Electron capture from B⁴⁺ (n = 4) into O⁷⁺ (n = 6)

An electron in ℝ³ has H = −½Δ − 8/r_A − 5/r_B in atomic units, with A and B fixed R apart. In ξ = (r_A+r_B)/R and η = (r_B−r_A)/R, the level 7gσ of OB¹²⁺ has axial angular momentum m = 0, 2 nodes in ξ and 4 nodes in η, and 8hσ has one more in η (the names are those of the united atom). How close do their energies E come for 17 ≤ R ≤ 27?

Bounds are rounded outwards (lower ones down, upper ones up). Percentages and the tables' bounds on the gap come from the printed numbers.

A's n = 6 parabolic state with n₁ = 2, n₂ = 3 has E ≈ −8/9 − 5/R − 45/(8R²) + 1305/(32R³), and B's n = 4 state with n₂ = 1 has E ≈ −25/32 − 8/R + 48/(5R²) + 576/(25R³). To order 1/R these uncertified curves meet at 3/(31/288) = 27.9, and with all their terms at 21.7. Their combinations have 3 + 1 = 4 or 5 nodes in η.

With E = −2p²/R², 2r_Ar_B(H−E) is the sum of X = −∂(ξ²−1)∂ + p²(ξ²−1) − 13Rξ on ξ > 1 and Y = −∂(1−η²)∂ + p²(1−η²) − 3Rη on |η| < 1. Both levels use X's third eigenvalue α, with Y's fifth or sixth β. Those never coincide, so 7gσ and 8hσ can't cross. As α + β grows with p and vanishes at a level, the level is above a trial energy exactly when α + β > 0 there. On Laguerre and Legendre series, X and Y are diagonal plus a sum of squares. Dropping the squares beyond a cut gives exact floors under α and β, and zeroing the coefficients beyond it gives ceilings.
At R = 21.99287 and p = 16.494652, 7gσ has α ≤ −152.89263 and β ≤ 152.89260, so α + β ≤ −0.00003, and 8hσ has α ≥ −152.89264 and β ≥ 152.89265, so α + β ≥ 0.00001. In Y, 272.1(1−η²) − 65.98η crests at η = −0.12 with the value 276.1, 123.2 above 7gσ's β ≈ 152.9, so the electron has to tunnel from B to A.

At 21.99287, cuts at N Laguerre and L Legendre terms give:
N | L | 7gσ | 8hσ | apart by at least | time
4 | 15 | [−1.192, −1.123] | [−1.139, −1.098] | overlap | 8 ms
4 | 17 | [−1.153, −1.123] | [−1.138, −1.119] | overlap | 9 ms
5 | 19 | [−1.1270, −1.1249] | [−1.1252, −1.1245] | overlap | 9 ms
5 | 21 | [−1.12522, −1.12498] | [−1.12515, −1.12496] | overlap | 10 ms
6 | 24 | [−1.1250012, −1.1250000] | [−1.1250006, −1.1249996] | overlap | 10 ms
7 | 27 | [−1.125000155, −1.125000152] | [−1.124999814, −1.124999811] | 0.000000338 | 10 ms

From 17 to 27 the two trade places. The last column has each one's probability (uncertified) of being on B's side of the crest in Y's potential.
R | 7gσ | 8hσ | gap ≤ | on B
17 | [−1.220, −1.219] | [−1.198, −1.197] | 0.023 | >0.99, <0.01
21.9927 | [−1.12500254, −1.12500253] | [−1.12500183, −1.12500182] | 7.2×10⁻⁷ | 0.94, 0.06
21.9928 | [−1.12500111, −1.12500110] | [−1.12500068, −1.12500067] | 4.4×10⁻⁷ | 0.80, 0.20
21.99287 | [−1.1250001530, −1.1250001529] | [−1.1249998118, −1.1249998117] | 3.42×10⁻⁷ | 0.49, 0.51
21.99292 | [−1.12499954, −1.12499953] | [−1.12499915, −1.12499914] | 4.0×10⁻⁷ | 0.26, 0.74
21.993 | [−1.12499861, −1.12499860] | [−1.12499801, −1.12499800] | 6.1×10⁻⁷ | 0.09, 0.91
27 | [−1.081, −1.080] | [−1.065, −1.064] | 0.017 | <0.01, >0.99

A table says nothing between its rows, but the product RE falls as R grows, by the virial theorem. So on a stretch [x, y] the gap is at least (y × 8hσ's floor at y − x × 7gσ's ceiling at x)/y. For instance,
on [26.61, 27], (26.61×1.082 − 27×1.065)/27 ≥ 0.00137;
on [26.26, 26.61], (26.26×1.085 − 26.61×1.069)/26.61 ≥ 0.00172;
on [25.93, 26.26], (25.93×1.088 − 26.26×1.072)/26.26 ≥ 0.00232;
on [21.9928722, 21.9928751], (21.9928722×1.12500012 − 21.9928751×1.12499975)/21.9928751 ≥ 2.21×10⁻⁷;
on [21.9928693, 21.9928722], (21.9928693×1.12500016 − 21.9928722×1.12499979)/21.9928722 ≥ 2.21×10⁻⁷;
on [21.9928664, 21.9928693], (21.9928664×1.12500019 − 21.9928693×1.12499983)/21.9928693 ≥ 2.11×10⁻⁷;
on [17.04, 17.38], (17.04×1.218 − 17.38×1.191)/17.38 ≥ 0.00317;
on [17, 17.04], (17×1.219 − 17.04×1.197)/17.04 ≥ 0.0191.
346 stretches prove a gap of at least 2.00×10⁻⁷, 459 stretches (6.7 s) prove 3.10×10⁻⁷, and 708 stretches (10 s) prove 3.35×10⁻⁷. So the least gap is in [3.35×10⁻⁷, 3.42×10⁻⁷], which fixes it to 2.1%; its top end is 4.4×10⁻⁵% of B⁴⁺'s n = 4 binding energy.

The slopes of the two series differ by 3/R² − 30.5/R³ + 53.2/R⁴ = 0.00356 at R = 22.0. With that, Landau–Zener theory (no bound) gives even odds of capture in one passage at the radial speed π(3.42×10⁻⁷)²/(2 ln 2 × 0.00356) = 7.4×10⁻¹¹.